TM gap above band 1 of a rectangular photonic crystal of round rods, with plane group p2mm

Light in the plane of an infinite crystal obeys −∇²E = (2πν)² εE, for the field perpendicular to the plane, where ν is 1 over the vacuum wavelength. The cell is spanned by perpendicular vectors of lengths 1 and 1.5. With centres in fractional coordinates, ε = 12 in a disc of radius 0.25 centred at (0, 1/2); and ε = 1 elsewhere. Bound max ν₁(k) and min ν₂(k) over the Brillouin zone.

Bounds, including that on |k|, are rounded outwards (lower ones down, upper ones up). So are the percentages that bound gap/midgap, which come from the printed bounds on ν.

Wave vectors are listed in the reciprocal basis, so exp(2πi G·r) is periodic for integers G = (h, j), and |G|² = h² + (4/9)j². The discs fill f = π×0.25²/1.5 ≈ 0.1309 of the cell. So ε has mean 2.440 and Fourier coefficients 11 × f F S, where F = 2J₁(x)/x at x = 2π|G| × radius, and S is the mean of exp(−2πi G·r) over the centres. These are the first few, with each entry calculated from unrounded values:

G | G² | x | F | S | coefficient
(0, 1) | 4/9 | 1.05 | 0.869 | −1 | −1.251
(1, 0) | 1 | 1.57 | 0.722 | 1 | 1.039
(1, 1) | 13/9 | 1.89 | 0.616 | −1 | −0.887
(0, 2) | 16/9 | 2.09 | 0.543 | 1 | 0.782
(1, 2) | 25/9 | 2.62 | 0.356 | 1 | 0.512
(2, 0) | 4 | 3.14 | 0.181 | 1 | 0.261
(0, 3) | 4 | 3.14 | 0.181 | −1 | −0.261

Write [g] for a function's matrix in the kept plane waves. Ritz's method, with [ε], gives upper bounds. By Cauchy–Schwarz, multiplication by a positive g is at least the operator that is [1/g]⁻¹ on those waves and 0 on the rest. Apply that to g = c − ε, with a constant c > 12. The omitted waves then decouple and see ε = c. So replacing [ε] by c − [1/g]⁻¹ gives lower bounds, so long as each omitted wave has |k + G|² ≥ cν².

For example, at k = (0, 1/2) keep the two waves with |k + G|² = 1/9, the next having 1. The better standing wave puts 0.1309 + 0.1138 of its square in the discs, so its Ritz value is ν² ≈ (1/9)/(0.2447×12 + 0.7553×1), and ν₁ ≤ 0.174. For ν = 0.158, c ≈ 40.06, and the replacement's larger eigenvalue is c − 1/(0.2447×0.035638 + 0.7553×0.025602) ≈ 4.419, at most |k|²/ν² ≈ 4.451. So ν₁ ≥ 0.158 there.

Symmetry and time reversal leave 1/4 of the zone, a quadrilateral with corners Γ = (0, 0), Y = (0, 1/2), X = (1/2, 0) and S = (1/2, 1/2). There |k| ≤ 0.601, so c = (least omitted |G| − 0.601)²/0.45², rounded down, serves up to ν = 0.45. Where a coarse search puts the edges:

waves | next G² | c | ν₁ at S | ν₂ at Y | time
15 | 4 | 9.66 | ≤ 0.237, no lower bound | ≤ 0.298, no lower bound | 2 ms
47 | 97/9 | 35.5 | [0.2309, 0.2343] | [0.2913, 0.2948] | 6 ms
133 | 256/9 | 110 | [0.23353, 0.23406] | [0.29401, 0.29457] | 25 ms
349 | 676/9 | 321 | [0.23391, 0.23402] | [0.29441, 0.29453] | 0.2 s

With 349 waves, the symmetry points and corners have:

k | vacuum ν² | ν₁ | ν₂
Γ | 0, 4/9 (×2) | [0.000, 0.001] | [0.418, 0.419]
Y | 1/9 (×2) | [0.163, 0.164] | [0.294, 0.295]
X | 1/4 (×2) | [0.224, 0.225] | [0.368, 0.370]
S | 13/36 (×4) | [0.233, 0.235] | [0.388, 0.389]

The quadratic form is convex in k. So on a triangle, the top Ritz value in the centre's lowest state is greatest at a corner, and bounds ν₁ from above. Five triangles give ν₁ ≤ 0.2759:

corners | its ν there
Γ, Y, (1/4, 1/4) | 0.0392, 0.1975, 0.1794
Γ, (1/4, 0), (1/4, 1/4) | 0.0295, 0.1521, 0.1816
(1/4, 0), X, (1/4, 1/4) | 0.1572, 0.2580, 0.1754
(1/4, 1/4), Y, S | 0.1859, 0.1739, 0.2759
(1/4, 1/4), X, S | 0.2004, 0.2381, 0.2576

For ν₂, take the lower-bound form, replace it by its tangent in k at the centre, and add a large penalty, of rank one, on its own lowest state there. The least eigenvalue is then at most ν₂², and concave in k, so it's least at a corner. Five triangles give ν₂ ≥ 0.2440:

corners | its ν there
Γ, (0, 1/4), (1/4, 1/4) | 0.4021, 0.3361, 0.3588
Γ, X, S | 0.2440, 0.3319, 0.3401
(0, 1/4), Y, (1/4, 1/4) | 0.3339, 0.2583, 0.3603
(1/4, 1/4), Y, (1/4, 1/2) | 0.3640, 0.2505, 0.3431
(1/4, 1/4), (1/4, 1/2), S | 0.3564, 0.3454, 0.3652

Now bisect the worst cell repeatedly, each half keeping its parent's bound if that is better.

triangles | max ν₁ ≤ | min ν₂ ≥ | gap/midgap ≥ | time
2 + 2 | 0.3155 | 0.2312 | not proved | 0.2 s
5 + 5 | 0.2759 | 0.2440 | not proved | 0.5 s
20 + 20 | 0.2377 | 0.2940 | 21.1% | 2.2 s
80 + 80 | 0.2341 | 0.2944 | 22.8% | 10 s

So 0.2341 < ν < 0.2944 has no TM mode. Conversely ν₁ ≥ 0.23391 at S and ν₂ ≤ 0.29453 at Y, which encloses both edges and limits the ratio to 23.0%. Before rounding, the cutoff's uncertainty in those two levels makes up nearly all of the enclosures' combined width. Those two Ritz states hold 95% and 32% of their electric energy where ε = 12.

TE modes fill this gap: band 1 runs from 0 at Γ to above 0.401 at S.

With 147 waves and other sizes:

radius | max ν₁ | min ν₂
0.22 | [0.249, 0.251] | [0.308, 0.310]
0.24 | [0.238, 0.240] | [0.299, 0.300]
0.26 | [0.228, 0.230] | [0.288, 0.290]
0.28 | [0.220, 0.221] | [0.276, 0.278]

Raising ε anywhere lowers every frequency, so 0.251 < ν < 0.276 stays free of TM modes even if each radius errs independently by up to 0.03.